Is there a bond in the 6hπ state of BeLi⁶⁺?

An electron in ℝ³ has H = −½Δ − 4/r_A − 3/r_B in atomic units, with A and B fixed R apart. In ξ = (r_A+r_B)/R and η = (r_B−r_A)/R, the level that becomes 6h in the united atom, 6hπ, has axial angular momentum m = 1, no node in ξ and 4 nodes in η. With its energy E(R), does W = E + 12/R have a well, or dip under its limit at infinite R?

Bounds are rounded outwards (lower ones down, upper ones up), with distances after "good to" rounded up. The percentage and the limit on t come from the printed numbers, and are rounded down.

2pπ, 3dπ, 4fπ, 5gπ and 6hπ never cross, so at large R they end at −2 (n = 2 on A), −9/8 (n = 2 on B), −8/9 (n = 3 on A), −1/2 (n = 3 on B) and −1/2 (n = 4 on A) (in a tie B's state is lower, as it feels the larger neighbour), 6hπ with parabolic numbers n₁ = 0, n₂ = 2. There W ≈ −1/2 + 9/R − 9/R² − 27/(2R³) (uncertified), which repels at long range through the charges 3 and 3 of the fragments.

With E = −2p²/R², 2r_Ar_B(H−E) is the sum of X = −∂(ξ²−1)∂ + 1/(ξ²−1) + p²(ξ²−1) − 7Rξ on ξ > 1 and Y = −∂(1−η²)∂ + 1/(1−η²) + p²(1−η²) − Rη on |η| < 1. X's lowest eigenvalue α and Y's fifth β grow with p and cancel at the level, so 6hπ lies above a trial energy exactly when α + β > 0 there. On Laguerre and Legendre series, X and Y are diagonal plus a sum of squares. Dropping the squares beyond a cut gives exact floors under α and β, and zeroing the coefficients beyond it gives ceilings. At R = 12, cuts at N Laguerre and L Legendre terms give:
N | L | W ≥ | W ≤ | above −1/2?
2 | 6 | −0.065 | 0.264 | yes
2 | 8 | 0.104 | 0.199 | yes
2 | 10 | 0.168 | 0.186 | yes
3 | 12 | 0.183 | 0.184 | yes

By the virial theorem the product RE falls as R grows, with slope −⟨−½Δ⟩. So a floor under E at R keeps W ≥ −1/2 inwards as far as (RE + 12)/(−1/2). From R = 80:
E(80) ≥ −0.539, so RW ≥ 80×(−0.539) + 12 = −31.12, good to 63.
E(63) ≥ −0.55, so RW ≥ 63×(−0.55) + 12 = −22.65, good to 46.
E(46) ≥ −0.57, so RW ≥ 46×(−0.57) + 12 = −14.22, good to 29.
E(29) ≥ −0.615, so RW ≥ 29×(−0.615) + 12 = −5.835, good to 12.
E(12) ≥ −0.817, so RW ≥ 12×(−0.817) + 12 = 2.196, which isn't negative.
These 5 steps (40 ms) prove W ≥ −1/2 for all R ≤ 80. They exclude neither a well above −1/2 nor one beyond 80. The 9/R alone would allow steps of 9/(1/2) ≈ 18; the first is 17, and the shortest but the last 17.

At R = 12, E ≤ −0.8160 lies at least 0.316 under −1/2, which is at least 31.6% of the repulsion 12/12. Multiplying both charges by t and dividing R by t multiplies E by t² and the repulsion by t³, so 6hπ would dip under its limit for t < 0.316.